Gap of an XYZ ferromagnet at its factorizing field on the anisotropic triangular lattice

Spins ½ sit on the anisotropic triangular lattice (each site has 4 slanted bonds and 2 horizontal bonds). H sums a term h over the bonds: P + 3Q on slanted bonds and (1/2)P + (1/2)Q on horizontal bonds, where P projects on |↑↑⟩ − 2|↓↓⟩ and Q on the singlet. Bound the least nonzero level Δ in the limit of large tori.

All bounds are rounded outwards (lower ones down, upper ones up). The percentage width comes from the printed bounds.

In Pauli matrices, h = 1 − (19/20)XX′ − (11/20)YY′ − (1/2)ZZ′ − (3/20)(Z + Z′) on slanted bonds and h = 1/4 − (9/40)XX′ − (1/40)YY′ − (3/40)(Z + Z′) on horizontal bonds. The two uniform products of |↑⟩ ± (√2/2)|↓⟩ have zero energy, and overlap by 1/3 per site.

Upper bounds. Call one ground state's spin 0 and the orthogonal spin 1. Then h on slanted bonds gives 01 the energy 19/10 and 11 the energy 1/5, with amplitude −11/10 for 01 ↔ 10 and −√2/5 for 01 ↔ 11; h on horizontal bonds gives 01 the energy 9/20 and 11 the energy 1/10, with amplitude −1/20 for 01 ↔ 10 and −√2/10 for 01 ↔ 11. Waves of a few flips become orthogonal to both ground states on large tori. One flip spread evenly over all sites costs 4 × 4/5 + 2 × 2/5 = 4. The normalized uniform waves of one flip, two on slanted bonds and two on horizontal bonds have the matrix [[4,−4/5,−√2/5], [−4/5,133/10,−11√2/5], [−√2/5,−11√2/5,81/5]], whose lowest level gives Δ ≤ 3.91. Bloch waves of all configurations within 1, 2 moves of one flip (4, 21 per cell, 0.03 s) give 3.91, 3.89, and 97.9% of the best one's weight is on single flips. Allowing up to 5 moves gains nothing in the first 3 digits.

Lower bounds come from H² ≥ γH. In H², products of disjoint bonds are ≥ 0, and adjacent ones obey {h,h′} ≥ −c(h + h′), with c set by the worse parity sector of three spins:
horizontal then horizontal, on ↑↑↑, ↓↓↑, ↓↑↓, ↑↓↓: h + h′ = [[4,−4,0,−4], [−4,13,−5,0], [0,−5,10,−5], [−4,0,−5,13]]/20, {h,h′} = [[8,−28,40,−28], [−28,80,−65,41], [40,−65,50,−65], [−28,41,−65,80]]/400, c = 3/20
horizontal then slanted, on ↓↑↑, ↑↓↑, ↑↑↓, ↓↓↓: h + h′ = [[9,−5,0,−8], [−5,35,−30,0], [0,−30,32,−4], [−8,0,−4,24]]/20, {h,h′} = [[20,−85,91,−52], [−85,150,−105,80], [91,−105,60,−92], [−52,80,−92,128]]/200, c = 0.3541 ≤ 0.355
slanted then slanted, on ↓↑↑, ↑↓↑, ↑↑↓, ↓↓↓: h + h′ = [[17,−15,0,−4], [−15,30,−15,0], [0,−15,17,−4], [−4,0,−4,16]]/10, {h,h′} = [[60,−255,241,−92], [−255,450,−255,120], [241,−255,60,−92], [−92,120,−92,128]]/100, c = 181/170
Also h ≤ h² ≤ 3h on slanted bonds and h² = (1/2)h on horizontal bonds. So the weakest bonds, the slanted ones, are left with γ = 1 − 6 × 181/170 − 4 × 0.355 ≈ −6.8, which proves nothing.

Knabe's argument squares the star of bonds at each site, which counts each adjacent pair once and each h² twice. The star of 6 has gap ≥ 0.441. Then the weakest bonds, the slanted ones, are left with γ = 0.441 + 0.441 − 3 ≈ −2.1, which proves nothing.
The triangles of bonds have gap (31 − 2√95)/10 ≥ 1.15. Square each instead, correct the count of h², and pay c for the adjacent pairs left over. Then the weakest bonds, the slanted ones, are left with γ = 2 × 1.15 − 3 − 4 × 181/170 − 2 × 0.355 ≈ −5.7, which proves nothing.

A semidefinite program instead splits H² − γH, sharing out its nearby products and each P and Q among clusters so that every cluster's operator is ≥ 0:
clusters added | shapes so far | unknown weights | Δ ≥ | seconds
three connected sites | 5 | 14 | fails (≈ −1.8) | 0.03
a site with its neighbours and all their mutual bonds | 6 | 43 | 3.16 | 0.3
all connected sets of 4 | 22 | 183 | 3.16 | 0.6
all connected sets of 5 | 77 | 1054 | 3.64 | 4
Without the products of disjoint bonds, the last row would give 1.34.

So 3.64 ≤ Δ ≤ 3.89, a width of 6.4% of the upper bound.